Ground-state phase diagram of the Ising model on the centred rectangular lattice

The infinite centred rectangular lattice consists of the integer points (x, y) with x + y even, with metric R² = x² + 2y². Each site has a spin σ = ±1, and H = Σ J σᵢσⱼ + Σ Y σᵢσⱼσₖσₗ, counting each pair once, with couplings labelled by symmetry class. Y acts on every image of the parallelogram (0,0), (2,0), (−1,1), (1,1) (2 per site).

class | R² | example | pairs per site
1 | 3 | (0,0) to (1,1) | 2
2 | 4 | (0,0) to (2,0) | 1
3 | 8 | (0,0) to (0,2) | 1

Bound the ground-state energy per site, E₀, for all real J₁, J₂, J₃ and Y.

With spatial averages C = ⟨σᵢσⱼ⟩ and U = ⟨σᵢσⱼσₖσₗ⟩, the energy per site is E = 2J₁C₁ + J₂C₂ + J₃C₃ + 2YU. An inequality that holds in every state of a small cluster can be averaged over all the cluster's symmetry images. That makes it a linear constraint on these moments in any configuration, periodic or not. Below, a, b, c, … are the values on a cluster's sites, in order, and brackets give the classes of their pairs.

On the triangle a (0,0), b (1,1), c (0,2) [ab, bc in class 1; ac in 3], ⟨(a−b+c)²⟩ = 3 − 4C₁ + 2C₃ ≥ 1, as the sum is odd, so L₁ = 1 − 2C₁ + C₃ ≥ 0.
On the triangle a (0,0), b (2,0), c (1,1) [ac, bc in 1; ab in 2], (a+b−c)² ≥ 1 gives L₂ = 1 − 2C₁ + C₂ ≥ 0.
On the sites of L₁, (a+b+c)² ≥ 1 gives L₃ = 1 + 2C₁ + C₃ ≥ 0.
On the sites of L₂, (a+b+c)² ≥ 1 gives L₄ = 1 + 2C₁ + C₂ ≥ 0.
On the parallelogram a (0,0), b (2,0), c (−1,1), d (1,1), add these lines, whose means follow the arrows:
  −(ac + bd) → −2C₁
  abcd → U
Over 2⁴ states the least sum is −1, so L₅ = 1 − 2C₁ + U ≥ 0.
On the sites of L₅, add:
  −(ab + cd) → −2C₂
  abcd → U
Over 2⁴ states the least sum is −1, so L₆ = 1 − 2C₂ + U ≥ 0.
On the sites of L₅, add:
  ab + cd → 2C₂
  abcd → U
Over 2⁴ states the least sum is −1, so L₇ = 1 + 2C₂ + U ≥ 0.
On the sites of L₅, add:
  ac + bd → 2C₁
  abcd → U
Over 2⁴ states the least sum is −1, so L₈ = 1 + 2C₁ + U ≥ 0.
On a (0,0), b (2,0), c (1,1), d (3,1), e (0,2), add:
  −2(ac + bc + bd) → −6C₁
  2(ab + cd) → 4C₂
  ae → C₃
  de − ad → 0, in a further class 4, with R² = 11
  2abcd → 2U
Over 2⁵ states the least sum is −3, so L₉ = 3 − 6C₁ + 4C₂ + C₃ + 2U ≥ 0.
On the sites of L₉, add:
  2(ac + bc + bd) → 6C₁
  2(ab + cd) → 4C₂
  ae → C₃
  ad − de → 0, in class 4
  2abcd → 2U
Over 2⁵ states the least sum is −3, so L₁₀ = 3 + 6C₁ + 4C₂ + C₃ + 2U ≥ 0.

These, with the obvious 1 − C₃ ≥ 0 and 1 − U ≥ 0, enclose a polytope with 11 vertices. As E is linear, its least value at a vertex bounds E₀ from below.

vertex | k with Lₖ = 0 | C₁ | C₂ | C₃ | U | E
I | 1, 2, 5, 6 | 1 | 1 | 1 | 1 | 2J₁ + J₂ + J₃ + 2Y
II | 1, 2, 3, 4, 7, 9, 10 | 0 | −1 | −1 | 1 | 2Y − J₂ − J₃
III | 3, 4, 6, 8 | −1 | 1 | 1 | 1 | J₂ + J₃ + 2Y − 2J₁
IV | 4, 7, 8, 10 | −1/3 | −1/3 | 1 | −1/3 | (3J₃ − 2J₁ − J₂ − 2Y)/3
V | 1, 2, 5, 9 | 1/2 | 0 | 0 | 0 | J₁
VI | 1, 3, 6 | 0 | 1 | −1 | 1 | J₂ − J₃ + 2Y
VII | 5, 6, 7, 8 | 0 | 0 | 1 | −1 | J₃ − 2Y
VIII | 2, 4, 7 | 0 | −1 | 1 | 1 | J₃ + 2Y − J₂
IX | 3, 4, 8, 10 | −1/2 | 0 | 0 | 0 | −J₁
X | 2, 5, 7, 9 | 1/3 | −1/3 | 1 | −1/3 | (2J₁ − J₂ + 3J₃ − 2Y)/3
XI | 1, 3, 5, 6, 7, 8, 9, 10 | 0 | 0 | −1 | −1 | −J₃ − 2Y

Periodic structures realize these:
I: σ = +1 everywhere.
II: σ = −1 only where x − y ≡ 0 mod 4 (2-site cell).
III: σ = −1 only where x ≡ 0 mod 2 (2-site cell).
IV: σ = −1 only where x ≡ 0 mod 3 (3-site cell).
V: σ = −1 only where x − y ≡ 0, 2 mod 8 (4-site cell).
VI: σ = −1 only where y ≡ 0, 1 mod 4 (4-site cell).
VII: σ = +1 only where x ≡ 0 mod 4 (4-site cell).
VIII: σ = −1 only where x ≡ 0, 1 mod 4 (4-site cell).
IX: σ = −1 only where 3x − y ≡ 0, 2 mod 8 (4-site cell).
X: σ = −1 only where x ≡ 0, 1, 2 mod 6 (6-site cell).
XI: σ = −1 only at (0,0), (2,2), (1,3), (3,3), with periods (4,0), (0,4) (8-site cell).

As all 11 are realized, the bound is always exact. A realized vertex is a ground state wherever no adjacent vertex (in brackets) is lower, for example:
IX: J₁ + 2Y ≥ J₂ + J₃ (II), J₂ + J₃ + 2Y ≥ J₁ (III), J₁ + 3J₃ ≥ J₂ + 2Y (IV), J₁ ≥ J₃ + 2Y (XI).
X: J₁ + J₂ + 2Y ≥ 0 (I), 4Y ≥ J₁ + J₂ + 3J₃ (II), J₁ + J₂ + 2Y ≥ 3J₃ (V), J₂ ≥ 2J₁ + 4Y (VII), 4Y ≥ J₁ + J₂ (VIII), J₂ ≥ 2J₁ + 6J₃ + 4Y (XI).
XI: 2J₁ + J₂ + 2J₃ + 4Y ≥ 0 (I), 4Y ≥ J₂ (II), J₂ + 2J₃ + 4Y ≥ 2J₁ (III), 6J₃ + 4Y ≥ 2J₁ + J₂ (IV), J₁ + J₃ + 2Y ≥ 0 (V), J₂ + 4Y ≥ 0 (VI), J₃ ≥ 0 (VII), J₃ + 2Y ≥ J₁ (IX), 2J₁ + 6J₃ + 4Y ≥ J₂ (X).

The last table starts from the box in which each moment has its own range, and admits the Lₖ by cluster size. It counts the region's vertices and those that a structure realizes. The searches whose results were kept took 0.6 s.

inequalities | vertices | realized | relative volume
none | 16 | 2 | 6.26
up to 3 sites | 10 | 5 | 2.09
up to 4 sites | 11 | 9 | 1.01
up to 5 sites | 11 | 11 | 1.00